Raising a lower bound for paired electrons, a few operators at a time: 4 electrons in 5 orbitals of the molecule C=BC

The molecule C₂H₅B (SMILES C=BC, with its heavy atoms numbered from the left). Its heavy atoms lie in the xy plane. Bond lengths in Å: C1–B 1.38; C1–H5 1.08. We keep 4 electrons in 5 localized RHF/6-31G* orbitals, and freeze the other 18. Filled in the mean field: 1 = σ(C1–H5), 2 = πz(C1–B). Empty: 3 = p(B), 4 = πz*(C1–B), 5 = σ*(C1–H5).

We keep only the states in which every orbital is empty or holds a pair (seniority zero), so that each orbital is a pseudospin. Let b_p remove the pair from orbital p, and n_p = b_p†b_p. Operators on different orbitals commute, b_p b_p = 0 and b_p b_p† = 1 − n_p. Then H = Σ ε_p n_p + Σ_(p<q) [V_pq n_p n_q + K_pq (b_p†b_q + b_q†b_p)], where ε is the energy of a pair, V the repulsion of two pairs and K the exchange integral. It is defined by these rounded values, in millihartree, and any others are zero.
ε1 = −3463, ε2 = −2562, ε3 = −1531, ε4 = −1790, ε5 = −1706
V12 = 1503, V13 = 1074, V14 = 1413, V15 = 2243, V23 = 1399, V24 = 1463, V25 = 1515, V34 = 1555, V35 = 1082, V45 = 1425
K12 = 21, K13 = 17, K14 = 19, K15 = 155, K23 = 10, K24 = 113, K25 = 14, K34 = 17, K35 = 6, K45 = 16

E₀ is the lowest energy of this H for 2 pairs. Leaving out states can only raise the energy, so a lower bound for this H is not one for the whole active space. ⟨H⟩ is linear in the moments, the expectation values of normal-ordered products. As H is real, we can take the state to be real, so that a product and its adjoint have the same moment. Minimizing ⟨H⟩ over all values of the moments that meet a chosen set of necessary conditions is a semidefinite program, and gives a lower bound (the moment or sum-of-squares hierarchy, or bootstrap).

The conditions that we impose are:
- Products of occupations have the moments of some probability distribution over determinants with 2 pairs. Any other moment has the box bounds ±0.5.
- The square O†O has ⟨O†O⟩ ≥ 0 for every real combination O of the operators in a chosen basis, so that their moment matrix ⟨A†B⟩ is positive semidefinite. The basis can hold products of b, b† and n on up to two orbitals. The matrix has a block for each change in the number of pairs: b (with nb), b† (with nb†), b†b (with 1, n and nn), bb and b†b†. A moment enters the program when it first appears in H or in a condition, so a larger basis can bring new unknowns. So we test a candidate on the known part of its matrix, leaving out the operators whose products with it are new moments.

This H is small enough to diagonalize, so we do that first. To make a trial state, we take the main kets of the exact lowest state, and optimize and round their amplitudes. This trial state, which we don't normalize, gives an upper bound. Its kets list the orbitals that hold a pair.
ψ = 100|1 2⟩ − 16|1 4⟩ − 9|2 5⟩ + |4 5⟩
Its energy is U ≈ −4553.656, and its correlation energy, counted from its first ket, is 32. The orbitals hold 1.98, 1.95, 0.00, 0.05 and 0.02 electrons. By the gap we mean U minus the lower bound, and by a gain or loss a rise or fall of the lower bound. We also use E₀ to judge our progress and decide when to stop.

We start with an empty basis. The bound is then −4910.

At each step we look for single operators or small groups that would rule out the current minimizer, and shortlist them, mainly by cheap estimates that use ψ. We try each candidate by solving again, and keep the one that raises the bound most per operator. Those that we show or work through are picked afterwards: the winner, and a sample that favours large gains and violations. Choices are made before rounding, and ties or very near ties are broken arbitrarily. Gains, losses and computed bounds follow from the rounded gaps, so a very small gain or loss shows as zero. Moments, matrix entries, weights and other diagnostics are each rounded from unrounded values, so they can disagree in the last digits, or show as zero when small. Numbers are computed in floating point unless they are called proved. Proved bounds are rounded outwards, and the windows between them come from the printed numbers, as do percentages. By the minimizer we mean the optimal moments, taken near their analytic centre if they aren't unique.

The dual solution is a certificate: it writes ⟨H⟩ as the bound plus nonnegative terms, such as weighted squares. A term's slack is its value in ψ, so the slacks add up to the gap and show where the bound, or ψ, falls short. In a tight certificate, an operator's square can therefore have a large weight only if the operator nearly annihilates ψ. A certificate's split into squares isn't unique, so squares that we quote in different places can come from different splits. In tables, O combines the new operators, and perhaps some already in the basis, so that its square has a negative average at the minimizer.

Step 1. The gap is 356. We try 22 candidates, and show 7.
The off-diagonal moments that lower the minimizer's energy most, relative to ψ, are ⟨b1†b5⟩ = −0.5 (−0.09 in ψ; coefficient 310 in ⟨H⟩, counting every term with this moment), ⟨b2†b4⟩ = −0.5 (−0.16 in ψ; coefficient 226 in ⟨H⟩), ⟨b1†b2⟩ = −0.5 (0.00 in ψ; coefficient 42 in ⟨H⟩) and ⟨b1†b4⟩ = −0.5 (0.00 in ψ; coefficient 38 in ⟨H⟩).
add | O | ⟨O†O⟩ | in ψ | gain
n1, b1†b5 | b1†b5 + 0.4 n1 | −0.24 | 0.10 | 141
1, b1†b5 | b1†b5 + 0.4 | −0.24 | 0.10 | 141
b1, b4, b5 | b4 + b5 + 0.6 b1 | −1.8 | 0.28 | 174
b2, b4 | b4 + 0.4 b2 | −0.24 | 0.056 | 94
b3, b4, b5 | b3 + b4 + b5 | −3.0 | 0.03 | 39
b1†, n1b5† | b1† + 0.4 n1b5† | −0.24 | 0.10 | 140
n1b5†, n5b1† | n5b1† + 0.4 n1b5† | −0.24 | 0.10 | 141
We keep n1 and b1†b5. To see why b1†b5 and n1 go together, note that b1†b5|2 5⟩ = n1|1 2⟩. These kets have amplitudes −9 and 100 in ψ, so they cancel in b1†b5 + 0.09 n1. Its square averages to 0.000019 in ψ, against 0.0079 for b1†b5 alone. The new certificate has n1 in the square of b1†b5 + 0.09 n1, with weight 1782, and its cross terms with n1 supply all of the coefficient 310 of ⟨b1†b5⟩ in ⟨H⟩.

Step 2. The gap is 214.8. We try 22 candidates, and show 10.
(a) The minimizer has ⟨b3†b4⟩ = −0.5 (0.00 in ψ; coefficient 34 in ⟨H⟩), ⟨b3†b5⟩ = −0.5 (0.00 in ψ; coefficient 12 in ⟨H⟩), ⟨b4†b5⟩ = −0.5 (0.00 in ψ; coefficient 32 in ⟨H⟩), ⟨n3⟩ = 0, ⟨n4⟩ = 0 and ⟨n5⟩ = 0.01. For O = b3 + b4 + b5,
⟨O†O⟩ = ⟨n3⟩ + ⟨n4⟩ + ⟨n5⟩ + 2⟨b3†b4⟩ + 2⟨b3†b5⟩ + 2⟨b4†b5⟩ = 0.00 + 0.00 + 0.01 − 1.00 − 1.00 − 1.00 = −2.99, against 0.03 in ψ.
Adding b3, b4 and b5 would constrain ⟨b3†b4⟩, ⟨b4†b5⟩ and ⟨b3†b5⟩, whose box-bound terms have slack 17 + 16 + 6 = 39. They gain 39.0.
(b) The minimizer has ⟨b2†b5⟩ = −0.5 (0.00 in ψ; coefficient 28 in ⟨H⟩), ⟨b2†b4⟩ = −0.5 (−0.16 in ψ; coefficient 226 in ⟨H⟩) and ⟨n2⟩ = 1. For O = b4 + b5 + 0.6 b2,
⟨O†O⟩ = ⟨n4⟩ + ⟨n5⟩ + 0.36⟨n2⟩ + 2⟨b4†b5⟩ + 1.2⟨b2†b4⟩ + 1.2⟨b2†b5⟩ = 0.00 + 0.01 + 0.36 − 1.00 − 0.60 − 0.60 = −1.83, against 0.20 in ψ.
Adding b2, b4 and b5 would constrain ⟨b2†b4⟩, ⟨b4†b5⟩ and ⟨b2†b5⟩, whose box-bound terms have slack 78 + 16 + 14 = 108. They gain 122.7.
(c) The minimizer has ⟨n2n4⟩ = 0. For O = b2†b4 + 0.4 n2,
⟨O†O⟩ = [⟨n4⟩ − ⟨n2n4⟩] + 0.16⟨n2⟩ + 0.8⟨b2†b4⟩ = 0.00 + 0.16 − 0.40 = −0.24, against 0.056 in ψ.
Adding n2 and b2†b4 would bring in the new moments ⟨n1b2†b4⟩, ⟨n2b1†b5⟩ and ⟨b1†b4†b2b5⟩, and constrain ⟨b2†b4⟩, whose box-bound term has slack 78. They gain 94.7, though neither helps alone.
Gains from other candidates: the constant, b1†b2 and b2†b4 → 115.1; b1, b2 and b4 → 116.3; b2, b3 and b4 → 121.7; b3 and b5 → 6.0; b1†, b2† and b4† → 129.0; b2† and n2b4† → 92.4; b4† and n4b2† → 94.7.
We keep n2 and b2†b4. Note that b2†b4|1 4⟩ = n2|1 2⟩. These kets have amplitudes −16 and 100 in ψ, so they cancel in b2†b4 + 0.16 n2. Its square averages to 0.00002 in ψ, against 0.025 for b2†b4 alone. The new certificate has n2 in the square of b2†b4 + 0.16 n2, with weight 700, and its cross terms with n2 supply all of the coefficient 226 of ⟨b2†b4⟩ in ⟨H⟩.

Step 3. The gap is 120.1. We try 23 candidates.
Terms with most slack, taking at most one from each block: 42(0.5 + ⟨b1†b2⟩) has 21; 38(0.5 + ⟨b1†b4⟩) has 19; 34(0.5 + ⟨b1†b3⟩) has 17.
Off the diagonal, the energy is lowered most by ⟨b1†b2⟩ = −0.5 (0.00 in ψ; coefficient 42 in ⟨H⟩), ⟨b1†b4⟩ = −0.5 (0.00 in ψ; coefficient 38 in ⟨H⟩) and ⟨b1†b3⟩ = −0.5 (0.00 in ψ; coefficient 34 in ⟨H⟩).
As a check, we then solve for each operator not yet in block b†b, with these gains: the constant → 0.0; b1†b2 → 20.4; b1†b3 → 16.6; b1†b4 → 15.9; b2†b1 → 20.0; b2†b3 → 10.0; b2†b5 → 12.0; b3†b1 → 0.0; b3†b2 → 0.0; n3 → 0.0; b3†b4 → 0.0; b3†b5 → 0.0; b4†b1 → 0.0; b4†b2 → 0.0; b4†b3 → 0.0; n4 → 0.0; b4†b5 → 0.0; b5†b1 → 0.0; b5†b2 → 0.0; b5†b3 → 0.0; b5†b4 → 0.0; n5 → 0.0; n1n2 → 0.0; n1n3 → 0.0; n1n4 → 0.0; n1n5 → 0.0; n2n3 → 0.0; n2n4 → 0.0; n2n5 → 0.0; n3n4 → 0.0; n3n5 → 0.0; n4n5 → 0.0.
The best of these is also the best of our candidates. We keep b1†b2.

Step 4. The gap is 99.7. We try 23 candidates, and show 10.
(a) The minimizer has ⟨b3†b4⟩ = −0.5 (0.00 in ψ; coefficient 34 in ⟨H⟩), ⟨b1†b3⟩ = −0.5 (0.00 in ψ; coefficient 34 in ⟨H⟩), ⟨b1†b4⟩ = −0.5 (0.00 in ψ; coefficient 38 in ⟨H⟩), ⟨n1⟩ = 0.99, ⟨n3⟩ = 0 and ⟨n4⟩ = 0.03. For O = b3 + b4 + 0.6 b1,
⟨O†O⟩ = ⟨n3⟩ + ⟨n4⟩ + 0.36⟨n1⟩ + 2⟨b3†b4⟩ + 1.2⟨b1†b3⟩ + 1.2⟨b1†b4⟩ = 0.00 + 0.03 + 0.36 − 1.00 − 0.60 − 0.60 = −1.81, against 0.38 in ψ.
Adding b1, b3 and b4 would constrain ⟨b1†b4⟩, ⟨b1†b3⟩ and ⟨b3†b4⟩, whose box-bound terms have slack 19 + 17 + 17 = 53. They gain 46.1.
(b) The minimizer has ⟨n1n3⟩ = 0. For O = b1†b3 + 0.4 n1,
⟨O†O⟩ = [⟨n3⟩ − ⟨n1n3⟩] + 0.16⟨n1⟩ + 0.8⟨b1†b3⟩ = 0.00 + 0.16 − 0.40 = −0.24, against 0.16 in ψ.
Adding b1†b3 would bring in 4 new moments, and constrain ⟨b1†b3⟩, ⟨b2†b3⟩ and ⟨b3†b5⟩, whose box-bound terms have slack 17 + 10 + 6 = 33. It gains 16.6.
(c) The minimizer has ⟨b3†b5⟩ = −0.5 (0.00 in ψ; coefficient 12 in ⟨H⟩), ⟨b4†b5⟩ = −0.5 (0.00 in ψ; coefficient 32 in ⟨H⟩) and ⟨n5⟩ = 0.01. For O = b3 + b4 + b5,
⟨O†O⟩ = ⟨n3⟩ + ⟨n4⟩ + ⟨n5⟩ + 2⟨b3†b4⟩ + 2⟨b3†b5⟩ + 2⟨b4†b5⟩ = 0.00 + 0.03 + 0.01 − 1.00 − 1.00 − 1.00 = −2.96, against 0.03 in ψ.
Adding b3, b4 and b5 would constrain ⟨b3†b4⟩, ⟨b4†b5⟩ and ⟨b3†b5⟩, whose box-bound terms have slack 17 + 16 + 6 = 39. They gain 38.5.
Gains from other candidates: the constant, b2†b3 and b3†b4 → 21.3; b1†b4 → 16.4; b2†b3 → 9.9; b2†b5 → 12.6; b5†b2 → 10.7; b1†, b3† and b4† → 32.7; n3b5† and n5b3† → 6.0.
We keep b1†b3.

Step 5. The gap is 83.1. We try 25 candidates, and show 9.
Terms with most slack: 38(0.5 + ⟨b1†b4⟩) has 19; 34(0.5 + ⟨b3†b4⟩) has 17; 32(0.5 + ⟨b4†b5⟩) has 16.
Off the diagonal, the energy is lowered most by ⟨b1†b4⟩ = −0.5 (0.00 in ψ; coefficient 38 in ⟨H⟩), ⟨b3†b4⟩ = −0.5 (0.00 in ψ; coefficient 34 in ⟨H⟩) and ⟨b4†b5⟩ = −0.5 (0.00 in ψ; coefficient 32 in ⟨H⟩).
The minimizer has ⟨n1b3†b5⟩ = −0.5 (0.00 in ψ; coefficient 0 in ⟨H⟩), ⟨n3⟩ = 0.00, ⟨n1n5⟩ = 0 and ⟨n3n5⟩ = 0.00. For O = b5†b3 + n1n5,
⟨O†O⟩ = [⟨n3⟩ − ⟨n3n5⟩] + ⟨n1n5⟩ + 2⟨n1b3†b5⟩ = 0.00 + 0.00 − 1.00 = −1.00, against 0 in ψ.
Adding b5†b3 and n1n5 would bring in 7 new moments, and constrain ⟨n1b3†b5⟩, whose box-bound term has slack 6. They gain 6.0, and separately they gain 6.0 and 0.0.
Other candidates:
add | O | ⟨O†O⟩ | in ψ | gain
b1†b4 | b1†b4 + 0.4 n1 | −0.24 | 0.16 | 16.6
b2†b5 | b2†b5 + 0.4 n2 | −0.24 | 0.16 | 12.5
b3†b2 | n1 − 0.9 n2 + 0.5 b3†b2 | −0.22 | 0.28 | 7.1
b5†b2 | n1 − 0.9 n2 + 0.5 b5†b2 | −0.22 | 0.28 | 10.9
b1, b3, b4 | b4 + 0.9 b3 + 0.3 b1 | −1.1 | 0.11 | 29.6
b3, b4, b5 | b3 + b4 + b5 | −3.0 | 0.03 | 38.4
n3b4†, n4b3† | n3b4† + n4b3† | −1.0 | 0.02 | 16.9
b1b2, b1b3, b1b5 | b1b3 + b1b5 + 0.6 b1b2 | −1.9 | 0.35 | 29.7
We keep b1†b4. The new certificate has b1†b4 in the square of b1†b4 + 0.17 b1†b2 + 0.1 n1 + 0.09 b1†b3 + …, with weight 184, and its cross terms with b1†b4 supply all of the coefficient 38 of ⟨b1†b4⟩ in ⟨H⟩.

Step 6. The gap is 66.5. We try 24 candidates, and show 10.
The minimizer has ⟨n1b4†b5⟩ = −0.5 (0.00 in ψ; coefficient 0 in ⟨H⟩), ⟨n1⟩ = 0.99, ⟨n5⟩ = 0.01 and ⟨n4n5⟩ = 0.01. For O = b4†b5 + 0.4 n1,
⟨O†O⟩ = [⟨n5⟩ − ⟨n4n5⟩] + 0.16⟨n1⟩ + 0.8⟨n1b4†b5⟩ = 0.00 + 0.16 − 0.40 = −0.24, against 0.17 in ψ.
Adding b4†b5 would bring in 4 new moments, and constrain ⟨n1b4†b5⟩, whose box-bound term has slack 16. It gains 15.9.
Other candidates:
add | O | ⟨O†O⟩ | in ψ | gain
b3†b2 | n1 − 0.9 n2 + 0.5 b3†b2 | −0.23 | 0.28 | 7.4
b4†b3 | b4†b3 + 0.4 n1 | −0.24 | 0.16 | 16.9
b5†b4 | b5†b4 + 0.4 n1 | −0.22 | 0.18 | 17.9
b3, n1b4, n1b5 | b3 + n1b4 + n1b5 | −3.0 | 0.02 | 38.9
b4, n1b3, n1b5 | b4 + n1b3 + n1b5 | −3.0 | 0.02 | 38.9
n1b3, n1b4 | n1b3 + n1b4 | −1.0 | 0.02 | 17.0
n1b3, n1b4, n1b5 | n1b3 + n1b4 + n1b5 | −3.0 | 0.02 | 39.0
b1b3, b1b4 | b1b3 + b1b4 | −1.0 | 0.02 | 17.0
b1b3, b1b4, b1b5 | b1b3 + b1b4 + b1b5 | −3.0 | 0.02 | 39.0
We keep b5†b4. The new certificate has b5†b4 in the square of b1†b2 − 0.58 b5†b4 − 0.54 b1†b5 − 0.05 n1, with weight 547.

Step 7. The gap is 48.6. We try 27 candidates, and show 10.
Off the diagonal, the energy is lowered most by ⟨b3†b4⟩ = −0.50 (0.00 in ψ; coefficient 34 in ⟨H⟩), ⟨b2†b5⟩ = −0.5 (0.00 in ψ; coefficient 28 in ⟨H⟩), ⟨b2†b3⟩ = −0.50 (0.00 in ψ; coefficient 20 in ⟨H⟩) and ⟨b3†b5⟩ = −0.50 (0.00 in ψ; coefficient 12 in ⟨H⟩).
The minimizer has ⟨b4†b5⟩ = −0.030 (0.000 in ψ; coefficient 32 in ⟨H⟩), ⟨n4⟩ = 0.028, ⟨n5⟩ = 0.007 and ⟨n4n5⟩ = 0.000. For O = n5 + 0.7 b5†b4,
⟨O†O⟩ = ⟨n5⟩ + 0.49[⟨n4⟩ − ⟨n4n5⟩] + 1.4⟨b4†b5⟩ = 0.007 + 0.014 − 0.042 = −0.021, against 0.020 in ψ.
Adding n5 would bring in 4 new moments. It gains 0.4.
Other candidates:
add | O | ⟨O†O⟩ | in ψ | gain
b2†b5 | b2†b5 + 0.4 n2 | −0.24 | 0.16 | 14.0
b3†b4 | b3†b4 + 0.4 n1 | −0.21 | 0.18 | 14.8
b3†b5 | b3†b5 + 0.4 n1 | −0.23 | 0.17 | 5.2
b4†b3 | b4†b3 + 0.4 n1 | −0.24 | 0.16 | 17.0
b5†b2 | n1 − 0.9 n2 + 0.5 b5†b2 | −0.22 | 0.28 | 12.0
b5†b3, n1n5 | b5†b3 + n1n5 | −1.0 | 0 | 6.5
b4, n1b3 | b4 + n1b3 | −1.0 | 0.02 | 17.0
n1b3, n1b4 | n1b3 + n1b4 | −1.0 | 0.02 | 17.0
b1b3, b1b4 | b1b3 + b1b4 | −1.0 | 0.02 | 17.0
We keep b4†b3.

Step 8. The gap is 31.6. We try 31 candidates, and show 6.
Terms with most slack: 28(0.5 + ⟨b2†b5⟩) has 14; 20(0.5 + ⟨n1b2†b3⟩) has 10; 12(0.5 + ⟨n1b3†b5⟩) has 6.
Off the diagonal, the energy is lowered most by ⟨b2†b5⟩ = −0.5 (0.00 in ψ; coefficient 28 in ⟨H⟩), ⟨b2†b3⟩ = −0.50 (0.00 in ψ; coefficient 20 in ⟨H⟩) and ⟨b3†b5⟩ = −0.50 (0.00 in ψ; coefficient 12 in ⟨H⟩).
The minimizer has ⟨b2†b5⟩ = −0.5 (0.00 in ψ; coefficient 28 in ⟨H⟩), ⟨n2⟩ = 0.97, ⟨n5⟩ = 0.01 and ⟨n2n5⟩ = 0.01. For O = b2†b5 + 0.4 n2,
⟨O†O⟩ = [⟨n5⟩ − ⟨n2n5⟩] + 0.16⟨n2⟩ + 0.8⟨b2†b5⟩ = 0.00 + 0.16 − 0.40 = −0.24, against 0.16 in ψ.
Adding b2†b5 would bring in 4 new moments, and constrain ⟨b2†b5⟩, whose box-bound term has slack 14.0. It gains 13.9.
Other candidates:
add | O | ⟨O†O⟩ | in ψ | gain
b5†b2 | n1 − 0.9 n2 + 0.5 b5†b2 | −0.22 | 0.28 | 12.0
b5†b3, n1n5 | b5†b3 + n1n5 | −1.0 | 0 | 6.5
n1n5 | n1n5 + 0.7 b5†b4 | −0.032 | 0.012 | 0.5
n1b2, n1b3, n1b5 | n1b3 + n1b5 + 0.6 n1b2 | −1.9 | 0.35 | 29.6
b1b2, b1b3, b1b5 | b1b3 + b1b5 + 0.6 b1b2 | −1.9 | 0.35 | 29.6
We keep b2†b5. The new certificate has b2†b5 in the square of b1†b2 − 0.64 b2†b5 − 0.53 b5†b4 − 0.03 b2†b4 + …, with weight 724, and its cross terms with b2†b5 supply all of the coefficient 32 of ⟨b4†b5⟩ in ⟨H⟩.

Step 9. The gap is 17.69. We try 25 candidates.
Terms with most slack: 14(0.5 + ⟨b2†b3⟩) has 7.0; 12(0.5 + ⟨n1b3†b5⟩) has 6.0.
Off the diagonal, the energy is lowered most by ⟨b2†b3⟩ = −0.5 (0.00 in ψ; coefficient 20 in ⟨H⟩), ⟨b3†b5⟩ = −0.50 (0.00 in ψ; coefficient 12 in ⟨H⟩) and ⟨b2†b4⟩ = −0.162 (−0.156 in ψ; coefficient 226 in ⟨H⟩).
As a check, we then solve for each operator not yet in block b†b, with these gains: the constant → 0.07; b2†b1 → 0.22; b2†b3 → 9.92; b3†b1 → 0.00; b3†b2 → 6.49; n3 → 0.00; b3†b4 → 0.00; b3†b5 → 5.32; b4†b1 → 0.00; b4†b2 → 0.44; n4 → 0.51; b4†b5 → 0.13; b5†b1 → 0.03; b5†b2 → 0.34; b5†b3 → 6.06; n5 → 0.21; n1n2 → 0.01; n1n3 → 0.01; n1n4 → 0.37; n1n5 → 0.72; n2n3 → 0.00; n2n4 → 0.20; n2n5 → 0.20; n3n4 → 0.00; n3n5 → 0.00; n4n5 → 0.00.
The best of these is also the best of our candidates. We keep b2†b3.

Step 10. The gap is 7.77. We try 27 candidates, and show 8.
Terms with most slack: 12(0.5 + ⟨n1b3†b5⟩) has 6.0; the square of b1†b4 − 0.88 b1†b2 + 0.86 b1†b3 + 0.63 b2†b5 + … with weight 254 has 1.4.
Off the diagonal, the energy is lowered most by ⟨b3†b5⟩ = −0.50 (0.00 in ψ; coefficient 12 in ⟨H⟩), ⟨b2†b4⟩ = −0.161 (−0.156 in ψ; coefficient 226 in ⟨H⟩), ⟨b1†b4⟩ = −0.024 (0.000 in ψ; coefficient 38 in ⟨H⟩) and ⟨b1†b3⟩ = −0.021 (0.000 in ψ; coefficient 34 in ⟨H⟩).
add | O | ⟨O†O⟩ | in ψ | gain
b3†b5 | b3†b5 + 0.4 n2 | −0.24 | 0.16 | 5.44
b5†b3 | b5†b3 + 0.4 n2 | −0.24 | 0.16 | 6.09
b5†b3, n1n5 | b5†b3 + n1n5 | −1.0 | 0 | 6.83
n1n5 | n1n5 + 0.6 b5†b4 | −0.018 | 0.0089 | 0.80
b3, n1b3, n1b5 | n1b5 + 0.7 b3 + 0.7 n1b3 | −1.4 | 0 | 5.99
b3, n1b5 | b3 + n1b5 | −1.0 | 0 | 5.99
n1b3, n1b5 | n1b3 + n1b5 | −1.0 | 0 | 5.99
b1b3, b1b5 | b1b3 + b1b5 | −1.0 | 0 | 5.99
We keep b5†b3.

If a square averages to −v at the minimizer, forcing it up to zero should raise the bound by about kv²/2, where k is its stiffness. A new operator often gains more than that, since it allows other squares too. One extra solve gives the stiffness of every square: 1/k = gᵀ(∇²Φ)⁻¹g, where g is the gradient of that average with respect to the independent moments, and Φ = −μ Σ log det is the interior-point solver's barrier, summed over the blocks and scalar inequalities, at the central path's point with μ = gap/200. These estimates can be a poor guide, so we leave them out at steps where box bounds account for much of the gap, and out of a step's table, or its set of worked examples, if that has an estimate far above the gap.

Step 11. The gap is 1.681. We try 28 candidates, and show 6.
Terms with most slack: the square of b1†b4 − 0.93 b1†b2 + 0.65 b1†b3 + 0.62 b2†b5 + … with weight 272 has 1.27.
Off the diagonal, the energy is lowered most by ⟨b2†b4⟩ = −0.162 (−0.156 in ψ; coefficient 226 in ⟨H⟩), ⟨b1†b4⟩ = −0.024 (0.000 in ψ; coefficient 38 in ⟨H⟩), ⟨b4†b5⟩ = −0.025 (0.000 in ψ; coefficient 32 in ⟨H⟩) and ⟨b1†b3⟩ = −0.018 (0.000 in ψ; coefficient 34 in ⟨H⟩).
add | lowest eigenvector of the enlarged matrix | eigenvalue −v | eigenvector's square in ψ | k | kv²/2 | gain
b4†b2 | 0.7 b1†b2 − 0.4 b5†b4 + 0.3 n1 + 0.07 b4†b2 + … | −0.0017 | 0.0013 | 63000 | 0.091 | 0.330
n4 | 0.5 b2†b5 − 0.4 n4 + 0.4 b1†b5 + 0.4 b1†b2 + … | −0.0029 | 0.0011 | 65000 | 0.27 | 0.559
n1n5 | 0.8 n1n5 + 0.5 b5†b4 − 0.3 b1†b2 + 0.05 b5†b3 + … | −0.020 | 0.0036 | 1000 | 0.20 | 0.740
n2n5 | 0.7 n2n5 + 0.6 b5†b4 − 0.3 b1†b2 + 0.08 n1 + … | −0.016 | 0.0077 | 1000 | 0.13 | 0.249
n1b2, n1b4, n1b5 | 0.7 n1b5 + 0.7 n1b4 + 0.1 n1b2 | −0.029 | 0.0002 | 820 | 0.34 | 0.868
b1b2, b1b4, b1b5 | 0.7 b1b5 + 0.7 b1b4 + 0.1 b1b2 | −0.029 | 0.0002 | 820 | 0.34 | 0.868
We keep n1n5. The new certificate has n1n5 in the square of n1n5 − 0.16 b1†b5 − 0.09 b1†b2 − 0.03 b2†b5 + …, with weight 1651.

Step 12. The gap is 0.941. We try 23 candidates, and show 9.
Terms with most slack: the square of b1†b4 + 0.79 b1†b3 + 0.36 b2†b3 − 0.09 b5†b3 + … with weight 524 has 0.66.
(a) The minimizer has ⟨n1b2†b4⟩ = −0.1583 (−0.155 in ψ; coefficient 0 in ⟨H⟩), ⟨n1n2⟩ = 0.967 and ⟨n1n4⟩ = 0.02549. For O = b1b4 + 0.16 b1b2,
⟨O†O⟩ = ⟨n1n4⟩ + 0.0256⟨n1n2⟩ + 0.32⟨n1b2†b4⟩ = 0.02549 + 0.02476 − 0.05066 = −0.00041, against 0 in ψ.
Adding b1b2 and b1b4 would give the enlarged matrix the lowest eigenvalue −0.00043, whose eigenvector's square has stiffness 1200000, which suggests a gain of 0.11. They gain 0.127.
(b) The minimizer has ⟨n2b1†b5⟩ = −0.083 (−0.087 in ψ; coefficient 0 in ⟨H⟩). For A = b1†b5, B = n1, C = n4 and D = n2,
⟨A†A⟩ = ⟨n5⟩ − ⟨n1n5⟩ = 0.00758
⟨A†B⟩ = ⟨b1†b5⟩ = −0.08638, ⟨B†B⟩ = ⟨n1⟩ = 0.9922
⟨A†C⟩ = ⟨n4b1†b5⟩ = −0.00083, ⟨B†C⟩ = ⟨n1n4⟩ = 0.0255, ⟨C†C⟩ = ⟨n4⟩ = 0.0260
⟨A†D⟩ = ⟨n2b1†b5⟩ = −0.0831, ⟨B†D⟩ = ⟨n1n2⟩ = 0.9667, ⟨C†D⟩ = ⟨n2n4⟩ = 0.0000, ⟨D†D⟩ = ⟨n2⟩ = 0.9740
So O = A + 0.33B − 0.3C − 0.25D has ⟨O†O⟩ = −0.00067, against 0.00062 in ψ.
Adding n4 would bring in the new moments ⟨n4b1†b3⟩, ⟨n4b2†b3⟩ and ⟨n4b3†b5⟩, and give eigenvalue −0.0017 and stiffness 120000, so we expect 0.17. It gains 0.306.
(c) The minimizer has ⟨n2b3†b4⟩ = −0.0004 (0.0000 in ψ; coefficient 0 in ⟨H⟩). For A = n2n4 and B = b4†b3,
⟨A†A⟩ = ⟨n2n4⟩ = 0.00004
⟨A†B⟩ = ⟨n2b3†b4⟩ = −0.00037, ⟨B†B⟩ = ⟨n3⟩ − ⟨n3n4⟩ = 0.00025
So O = A + 0.8B has ⟨O†O⟩ = −0.00039, against 0 in ψ.
Adding n2n4 would bring in 4 new moments, and give eigenvalue −0.00035 and stiffness 160000, so we expect 0.010. It gains 0.042.
Gains from other candidates: the constant and n4 → 0.396; b5†b1 → 0.115; n5 → 0.066; n1n4 → 0.304; n2n5 → 0.044; b1†b4†, b2†b4† and b4†b5† → 0.230.
We keep n4.

With 14 operators added, the bound is −4554.291 and the gap is 0.635. We stop here, because little is left to gain in this way.

Gains from completing one block: b†b → 0.176; b → 0.176; b† → 0.176; bb → 0.165; b†b† → 0.172.
Putting every allowed operator into the basis would leave a gap of 0.459.

To see which of the first 11 choices still matter, we take each out of the final basis in turn:
operators | gain when added | loss if removed now
n1, b1†b5 | 141 | 198.7
n2, b2†b4 | 94.7 | 98.2
b1†b2 | 20.4 | 26.93
b1†b3 | 16.6 | 16.74
b1†b4 | 16.6 | 18.98
b5†b4 | 17.9 | 17.66
b4†b3 | 17.0 | 17.04
b2†b5 | 13.9 | 14.17
b2†b3 | 9.92 | 9.96
b5†b3 | 6.09 | 6.11
n1n5 | 0.740 | 0.487

A cheaper search takes the candidate with the highest score per operator at each step, without trying the others. Let −v be the lowest eigenvalue that the candidate's block would have at the minimizer, and s the average in ψ of that eigenvector's square. From the same start, each score picks up to 13 operators, and stops sooner if it finds no candidate that fits. These are its picks, and the gap after each:
By the violation v: b3, b4 and b5 → 317; b1 → 142.3; b2 → 19.12; b1† and b2† → 2.529; b5† → 1.083; b4† → 0.808; b3† → 0.551; n5b3 → 0.551; n5b2 → 0.550; n5b2† → 0.547.
By the relative violation v/(v + s): n3 and b3†b5 → 350; b3†b4 → 333; b4†b5 → 317; b3†b2 → 308; b2†b5 → 293.6; b2†b4 → 199.3; n2 → 198.7; b3†b1 → 182.2; b1†b4 → 163.8; b1†b5 → 23.65; b1†b2 → 19.27; the constant → 1.659.
By their product v²/(v + s): b3, b4 and b5 → 317; b1 and b2 → 19.12; n1b2† and n2b1† → 2.527; b1†, b5† and n5b1† → 1.548; n1b2 → 1.083; b4† → 0.809; n5b1 → 0.757.
The search above left 0.941 after 13 operators.

For a proof in whole numbers, we take the conditions that we chose, and leave out operators or split blocks wherever that loses little. We then search for whole numbers near their sum-of-squares certificate for 20⟨H⟩, by lattice reduction and simulated annealing. Each Gram matrix Z below is given by its lower triangle. It is positive semidefinite, since in Gaussian elimination every pivot is positive, and so Σ Z_AB ⟨A†B⟩ ≥ 0.

n1n5: 31674
b1†b5: −3816 22808
b1†b3: 0 685 16608
b1†b4: 0 99 556 15010
b1†b2: −2816 332 139 775 12928
b2†b4: 0 6684 0 1227 132 10356
b5†b3: −36 5328 0 −4547 −1470 −1608 4831
b2†b3: 0 1470 0 539 50 82 0 4618
b5†b4: 331 −505 0 1244 −6684 138 0 0 3703
b4†b3: 0 4547 0 1033 −539 1384 0 0 375 2492
b2†b5: 0 2816 0 0 −767 221 422 −565 380 1608 1231
n1: −692 3100 340 380 420 775 721 139 −232 556 332 458
n2: 357 0 0 0 −354 1485 −565 61 221 82 −52 −51 290
n4: 547 −1244 0 −620 −1227 −341 0 0 590 −298 −138 −221 50 211
Pivots: 31674, 22348, 16587, 14991, 12637, 8257, 1081, 4386, 0.44, 715, 39, 2.5, 0.005, 0.01

Subtract the averages of all these from 20⟨H⟩. For example, these coefficients of 20⟨H⟩ split as follows:
⟨b1†b2⟩: 840 = 840 (b†b)
⟨b1†b3⟩: 680 = 680 (b†b)
⟨b1†b4⟩: 760 = 760 (b†b)
⟨b1†b5⟩: 6200 = 6200 (b†b)
⟨b2†b3⟩: 400 = 400 (b†b)
⟨b2†b4⟩: 4520 = 4520 (b†b)
⟨b2†b5⟩: 560 = 560 (b†b)
The part of the remainder that has only occupations is −69718⟨n1⟩ − 64458⟨n2⟩ − 59169⟨n3⟩ − 65080⟨n4⟩ − 58159⟨n5⟩ + 43090⟨n1n2⟩ + 38088⟨n1n3⟩ + 43712⟨n1n4⟩ + 37378⟨n1n5⟩ + 32598⟨n2n3⟩ + 39516⟨n2n4⟩ + 31531⟨n2n5⟩ + 33592⟨n3n4⟩ + 26471⟨n3n5⟩ + 32203⟨n4n5⟩ − 714⟨n1n2n5⟩ − 1094⟨n1n4n5⟩.
Its lowest values on determinants are −91086 on n1n2, −91086 on n1n4, −91086 on n2n5, −91036 on n4n5, −91029 on n2n3 and −90857 on n3n5.
Every other moment cancels.
So E₀ ≥ −91086/20. The computed bound was −4554.291, so this shorter proof gives up 0.009.

With the trial state, we have proved −4554.300 ≤ E₀ ≤ −4553.656, a window of 0.644, or 2.0% of ψ's correlation energy. Our earlier diagonalization gave E₀ ≈ −4554.115, so the lower bound is off by 0.185 and the upper by 0.459.